Periodic minorants for the fluxonium potential φ² − 10 cos φ

A Josephson junction shunted by an inductor, at zero flux, has H = 4n² + V in units of its charging energy, with V = φ² − 10 cos φ. Here n = −i d/dφ, and φ runs over the whole line. Bound the two lowest levels, E₀ and E₁.

Bounds, including those on π² and E₁ − E₀, are rounded outwards (lower ones down, upper ones up). Gaps come from the printed numbers.

Replacing the cosine by −10 leaves an oscillator of frequency 4, so E₀ ≥ −8.00 and E₁ ≥ −4.00. To do better, take a whole number M, put z = cos(φ/M), and keep the first J of the positive terms in φ² = M²[2(1 − z) + (1/3)(1 − z)² + (4/45)(1 − z)³ + …], for |φ| ≤ πM. Neumann cuts at ±πM only lower the levels, so in each parity the lesser of the inner level and the least V outside is a lower bound. With M = 2, V > 29.2 outside, as π² > 9.8, and J = 1 gives V ≥ −20z² − 8z + 18 inside. The inner problem's lowest even and odd states ψ have the sign of a factor G, so μₜ = ∫zᵗGψ dφ are moments of a positive measure (Handy and Bessis). Write (H − E)Gh(z) = GR, with primes for d/dz. Then ∫GRψ dφ = 0 is their recursion.
For E₀, with G = 1 and μ₀ = 1:
  R = (z² − 1)h″ + zh′ + (−20z² − 8z + 18 − E)h
  −20μₜ₊₂ − 8μₜ₊₁ + [(t² + 18) − E]μₜ − t(t − 1)μₜ₋₂ = 0
  μ₂ = 0.9 − 0.05E − 0.4μ₁
  μ₃ = −0.36 + 0.02E + 1.11μ₁ − 0.05Eμ₁
  μ₄ = (2068 − 216E + 5E² − 1768μ₁ + 80Eμ₁)/2000
At E = −5.8,
  h = z⁴ − z³ + 0.4z² − 0.1z + 0.103
  h′ = 4z³ − 3z² + 0.8z − 0.1
  h″ = 12z² − 6z + 0.8
  R = −20z⁶ + 12z⁵ + 39.8z⁴ − 34z³ − 2.14z² + 2.696z + 1.6514
R is positive for −1 < z < 1, with minimum 0.0059 at z ≈ 0.760. As h > 0 too, the local energy E + R/h exceeds E, and E₀ > −5.8 (Barta).
For E₁, with G = sin(φ/4) and μ₀ = 1:
  R = (z² − 1)h″ + (2z + 1)h′ + (−20z² − 8z + 18.25 − E)h
  −20μₜ₊₂ − 8μₜ₊₁ + [0.25(4t² + 4t + 73) − E]μₜ + tμₜ₋₁ − t(t − 1)μₜ₋₂ = 0
  μ₂ = (73 − 4E − 32μ₁)/80
  μ₃ = (−126 + 8E + 469μ₁ − 20Eμ₁)/400
  μ₄ = (36237 − 3656E + 80E² − 27328μ₁ + 1280Eμ₁)/32000
At E = 3.1,
  h = z⁶ + 0.4z³ + 0.5z² − 0.13z + 0.11
  h′ = 6z⁵ + 1.2z² + z − 0.13
  h″ = 30z⁴ + 2.4z + 1
  R = −20z⁸ − 8z⁷ + 57.15z⁶ − 2z⁵ − 43.2z⁴ + 9.46z³ + 10.615z² − 4.5095z + 0.5365
R is positive for −1 < z < 1, with minimum 0.023 at z ≈ 0.670. Also h > 0, so E₁ > 3.1.

The table has the best bounds found for other M and J too, each with an exactly checked h. Diagonalization guides the choice of M, E and the highest moment, and the times leave out the lower orders run first. The gap is from E₀'s lower bound to its best upper bound, which is given below, relative to E₁ − E₀ ≈ 8.89.

M | J | highest moment in either parity | E₀ ≥ | E₁ ≥ | gap | seconds
2 | 1 | 12 | −5.330 | 3.500 | 0.0015 | 0.2
2 | 2 | 16 | −5.31744 | 3.5695 | 1.1×10⁻⁴ | 0.3
3 | 1 | 20 | −5.3223 | 3.543 | 6.6×10⁻⁴ | 0.4
3 | 3 | 24 | −5.316470 | 3.57818 | 1.8×10⁻⁶ | 0.5
4 | 4 | 32 | −5.3164581 | 3.5783430 | 4.2×10⁻⁷ | 0.9
5 | 8 | 40 | −5.3164555 | 3.578345159 | 1.2×10⁻⁷ | 2

For M = 3 and J = 3 the potential is −40.8z³ + 5.4z² + 3.6z + 21.8. Moments up to z⁴, z⁸, z¹², z¹⁶ and z²⁰ give E₀ ≥ −9.8, −5.70, −5.331, −5.31673 and −5.316470.

From above, a Gaussian of variance v, and φ times it, have the energies
  1/v + v − 10 exp(−0.5v)
  3/v + 3v − 10(1 − v) exp(−0.5v)

oscillator states of each parity | v | E₀ ≤ | E₁ ≤
1 | 0.5 | −5.288 | 3.606
4 | 0.5 | −5.316438 | 3.57855
12 | 0.5 | −5.3164544 | 3.578345205
45 | 0.4 | −5.3164544 | 3.578345205

So the best bounds put the transition energy E₁ − E₀ in [8.89479955, 8.89480071].